When does a Dirac level dive? Critical couplings of the softened Coulomb field 1/(r⁴ + 256)^(1/4) in two dimensions

In the continuum in two dimensions (ħ = c = 1, unit mass), the radial Dirac equations are G′ + κG/r = (1 + E − V)F and F′ − κF/r = (1 − E + V)G. Here V = −ζf, with f = 1/(r⁴ + 256)^(1/4). For κ = −1/2, 1/2 and −3/2, bound the ζ at which the lowest level reaches the lower continuum, E = −1. Errors are relative to that ζ.

Bounds are rounded outwards (lower ones down, upper ones up). Errors come from the printed numbers.

At E = −1, eliminating F leaves the form ∫[(G′ + κG/r)²/(ζf) + (2 − ζf)G²] dr, which is positive until the level dives. Completing the square with any y(r) gives ζ ≥ inf L, where L = (2 + y′ − 2κy/r)/((1 + y²)f). Setting the form to zero for a trial G, with averages in G², gives ζ ≤ (1 + √(1 + PK))/P, with P = ⟨f⟩ and K = ⟨(G′/G + κ/r)²/f⟩. From a simple start, and with coefficients from convex optimization, each step adds the term that does best and can be rounded and proved in interval arithmetic, with near ties going to the shorter formula. A few of the others, picked by rank, are compared with it, using unrounded and uncertified optima. The tables give L at a few radii, the lower bound's error, and the time to round and prove it. Errors are measured from the middle of a validated node count's interval.

Take κ = −1/2.
1. With y = 0.1, L = (2 + 0.1/r)/(1.01f) ≥ 8.21, tightest at r ≈ 1.7.
2. Adding ln(1 + 0.2r) removes 62% of the error. That gain would be 99.9% as large with r/√(25 + r²) and 23% with r/√(1 + r²). The constant drops out. With y = 0.6 ln(1 + 0.2r), y′ + y/r = 0.6(ln(1 + 0.2r)/r + 1/(5 + r)) and L ≥ 8.51, tightest at r ≈ 2.3.
3. Adding r/√(4 + r²) removes 82% of the error. That gain would be 85% as large with r e^(−0.2r) and under 1% with √r. With y = 1.25 ln(1 + 0.2r) − 0.314r/√(4 + r²), y′ + y/r = 1.25(ln(1 + 0.2r)/r + 1/(5 + r)) − 0.314(8 + r²)/(4 + r²)^(3/2) and L ≥ 8.659, tightest at r ≈ 0.61 and 2.7.
4. Adding r/(4 + r²) removes 46% of the error. That gain would be 56% as large with r/√(25 + r²) and 2.5% with a constant. With y = 1.58 ln(1 + 0.2r) − 0.57r/√(4 + r²) + 0.287r/(4 + r²), y′ + y/r = 1.58(ln(1 + 0.2r)/r + 1/(5 + r)) − 0.57(8 + r²)/(4 + r²)^(3/2) + 2.296/(4 + r²)² and L ≥ 8.674, tightest at r ≈ 0.92 and 2.8.
A node count gives 8.69152 < ζ < 8.69153.
step | L(0.2) | L(0.88) | L(1.8) | L(2.9) | L(5) | error | time
1 | 9.90 | 8.38 | 8.22 | 8.56 | 10.90 | 5.5% | 10 ms
2 | 8.93 | 8.77 | 8.56 | 8.58 | 9.95 | 2.1% | 40 ms
3 | 8.696 | 8.670 | 8.690 | 8.663 | 9.139 | 0.37% | 0.1 s
4 | 8.757 | 8.675 | 8.690 | 8.675 | 8.928 | 0.20% | 0.2 s
G = √r e^(−0.52r) has P ≈ 0.239649 and K = ⟨0.52²/f⟩ ≈ 1.13974, so ζ ≤ 8.89 (2.3%). G = √r e^(−0.11r²) has P ≈ 0.2427507 and K = ⟨(0.22r)²/f⟩ ≈ 0.9575855, so ζ ≤ 8.6928 (0.015%).

Take κ = 1/2.
1. With y = −0.1, L = (2 + 0.1/r)/(1.01f) ≥ 8.21, tightest at r ≈ 1.7.
2. Adding ln(1 + 5r) removes 89% of the error. That gain would be 96% as large with r/(2 + r). With y = −1.8 + 0.673 ln(1 + 5r), y′ − y/r = 1.8/r + 0.673(5/(1 + 5r) − ln(1 + 5r)/r) and L ≥ 9.32, tightest at r ≈ 1.1 and 3.3.
3. Adding r/(1 + r²) removes 72% of the error. That gain would be 75% as large with r e^(−5r). With y = −3 + 0.984 ln(1 + 5r) + 1.074r/(1 + r²), y′ − y/r = 3/r + 0.984(5/(1 + 5r) − ln(1 + 5r)/r) − 2.148r²/(1 + r²)² and L ≥ 9.422, tightest at r ≈ 2.9.
A node count gives 9.46199 < ζ < 9.46200.
step | L(0.5) | L(1.5) | L(2.4) | L(3.5) | L(5) | error | time
1 | 8.71 | 8.22 | 8.34 | 9.02 | 10.90 | 13% | 10 ms
2 | 10.18 | 9.38 | 9.39 | 9.33 | 9.68 | 1.5% | 70 ms
3 | 9.460 | 9.426 | 9.425 | 9.438 | 9.631 | 0.42% | 0.2 s
G = r^(3/2) e^(−0.74r) has P ≈ 0.231239 and K = ⟨(2/r − 0.74)²/f⟩ ≈ 2.22929, so ζ ≤ 9.65 (2.0%). G = r^(3/2) e^(−0.13r²) has P ≈ 0.235395 and K = ⟨(2/r − 0.26r)²/f⟩ ≈ 2.15721, so ζ ≤ 9.4647 (0.029%).

Take κ = −3/2.
1. With y = 0.3, L = (2 + 0.9/r)/(1.09f) ≥ 8.97, tightest at r ≈ 2.6.
2. Adding r/√(100 + r²) removes 71% of the error. That gain would be 97% as large with r e^(−r). The constant drops out. With y = 1.2r/√(100 + r²), y′ + 3y/r = 1.2(400 + 3r²)/(100 + r²)^(3/2) and L ≥ 9.37, tightest at r ≈ 2.8.
3. Adding r/(25 + r²) removes 84% of the error. That gain would be 88% as large with r/√(25 + r²). With y = 2.12r/√(100 + r²) − 2.87r/(25 + r²), y′ + 3y/r = 2.12(400 + 3r²)/(100 + r²)^(3/2) − 5.74(50 + r²)/(25 + r²)² and L ≥ 9.508, tightest at r ≈ 2.6.
A node count gives 9.53461 < ζ < 9.53462.
step | L(0.8) | L(1.6) | L(2.5) | L(3.6) | L(5) | error | time
1 | 11.47 | 9.46 | 8.97 | 9.37 | 10.90 | 5.9% | 10 ms
2 | 9.82 | 9.60 | 9.39 | 9.50 | 10.18 | 1.7% | 40 ms
3 | 9.551 | 9.531 | 9.508 | 9.554 | 9.661 | 0.28% | 90 ms
G = r^(3/2) e^(−0.75r) has P ≈ 0.231855 and K = ⟨0.75²/f⟩ ≈ 2.45992, so ζ ≤ 9.72 (1.9%). G = r^(3/2) e^(−0.13r²) has P ≈ 0.235395 and K = ⟨(0.26r)²/f⟩ ≈ 2.33539, so ζ ≤ 9.5367 (0.022%).

The local and trial bounds alone prove that κ = −1/2 dives before κ = 1/2, and prove that κ = 1/2 dives before κ = −3/2.